Bose–Bose mixture on the chain at filling 1/2 + 1/2

Each site of the infinite chain holds any number of bosons a and b, with n = n_a + n_b. A site has 2 neighbours.
H = −Σ_⟨ij⟩ K_ij + Σ u_i, with K_ij = a_i†a_j + b_i†b_j + h.c. and u = 4n_a(n_a − 1) + 4n_b(n_b − 1) + 4n_a n_b.
Bound e, the lowest energy per site at mean density ⟨n_a⟩ = 1/2 and ⟨n_b⟩ = 1/2.

Bounds and percentage ranges are rounded outwards (lower ends down, upper ends up). Gaps and other percentages come from the printed numbers.

Anderson's bound writes H as a sum of overlapping cluster Hamiltonians h, each at least its lowest level. Single bonds need no chemical potential here. Each h conserves N = Σ n, so small N can be diagonalized (levels at or near the minimum are rounded down, to certified floors). For the tail of large N, h is bounded by a sum of one-site floors, since ±K_ij ≤ n_i + n_j, and minimizing over the composition gives u ≥ 3n² − 4n.
A bond has h = −K₁₂ + ½(u₁ + u₂). On |a, b⟩, |ab, 0⟩ (symmetrized) it is [0, −2; −2, 2]. For N = 0…3 the lowest levels, with their (N_a, N_b), are 0, −1 (1, 0), −1.2361 (1, 1), 0.079 (2, 1). For whole n the floor is 1.5n² − 3n ≥ 2n − 4 on each end, so h ≥ 2N − 8, which is at least 0 from N = 4 on. So e ≥ −1.2361 ≥ −1.237.

For the star of bonds around a site, let h be 0.67u − 0.83n at the centre, plus the mean of 0.33u + 0.01n − K over its 2 neighbours. For N = 0…6 the lowest levels, with their (N_a, N_b), are 0, −1.234 (1, 0), −1.697 (1, 1), −1.7457 (2, 1), −1.446 (2, 2), −0.702 (3, 2), 0.371 (3, 3). For whole n the floor is 2.01n² − 4.51n ≥ 2n − 4.98 on the centre and 0.495n² − 1.155n ≥ 2n − 5.01 on each of 2 tips, so h ≥ 2N − 15, which is at least −1 from N = 7 on. The stars add up to H with u replaced by u − 0.82n, so e ≥ 0.82 − 1.7457 ≥ −0.926.

Trial states bound e from above. The best Gutzwiller product of one-site states that was found has probabilities P(0), P(1), … ≈ 0.162, 0.682, 0.151, 0.005, <0.001, … with |⟨a⟩| = 0.57 and |⟨b⟩| = 0.57. From its unrounded amplitudes, on-site energy 0.811 and hopping −1.312 give e ≤ −0.501. Products of clusters of 2 sites, holding 1/2 of the bonds, give −0.584. Matrix-product states of bond dimension 2, 4 and 8 give −0.641, −0.722 and −0.738.

In the table, a cluster's bonds first have equal weights within a class, each with its share of its ends. Then each u, n_a, n_b and bond gets its own weight. The chemical potential is optimized for every entry. Sectors up to the listed N are certified one by one, on symmetric states, which hold the lowest level by Perron–Frobenius. Gaps from the reweighted bounds to −0.738 are relative to T = 1.34, the size of the hopping energy in the matrix-product state.
clusters | sites | N ≤ | states in the largest sector | e ≥ (equal) | e ≥ (reweighted) | gap | seconds
bonds | 2 | 18 | 50 | −1.237 | −1.237 | 37% | 0.6
stars | 3 | 7 | 78 | −0.941 | −0.926 | 14% | 0.3
4 consecutive sites | 4 | 8 | 617 | −0.901 | −0.861 | 9.2% | 1
5 consecutive sites | 5 | 12 | 22100 | −0.848 | −0.811 | 5.4% | 26

Once averaged over the lattice's symmetries, a state has the same ⟨n⟩, ⟨u⟩ and ⟨K⟩ throughout each class, and reweighting exploits that. The optimum of the equally weighted 5 consecutive sites has these uncertified averages:
part | averages | its best share of the class's u or K
α: 2 sites of degree 1 | ⟨n⟩ = 1.00, ⟨u⟩ = 0.52 | 0.07
β: 2 sites of degree 2 | ⟨n⟩ = 1.00, ⟨u⟩ = 0.67 | 0.53
γ: 1 site of degree 2 | ⟨n⟩ = 0.99, ⟨u⟩ = 0.60 | 0.40
2 bonds α–β | ⟨K⟩ = 1.58 | 0.29
2 bonds β–γ | ⟨K⟩ = 1.34 | 0.71
After reweighting, ⟨u⟩ = 0.65 on sites and ⟨K⟩ = 1.46 on bonds. Leaving the weights of n, of u or of the bonds unoptimized gives −0.823, −0.839 or −0.840. With all weights free, also making equivalent sites agree on every P(n) up to n = 4 gives −0.809. At the reweighted optimum (−0.811) the 5-site cluster has N = 5, and P(n) ≈ 0.139, 0.725, 0.133, 0.003, <0.001, … on a site of degree 2, against 0.126, 0.751, 0.121, 0.002, <0.001, … in the matrix-product state. Thus −0.809 ≤ e ≤ −0.738, and the Gutzwiller bound is too high by 17% to 23% of T.

With the hopping scaled by s, using reweighted 4 consecutive sites:
s | e ≥ | Gutzwiller e ≤
1/4 | −0.056 | 0.000
1/2 | −0.229 | −0.014
3/4 | −0.508 | −0.204
5/4 | −1.257 | −0.850
3/2 | −1.678 | −1.233
2 | −2.565 | −2.058
As e is concave in s, the true hopping energy at s = 1 is at least (−2.565 + 0.738)/1 = −1.827 and at most (−0.738 + 0.229)/0.5 = −1.018.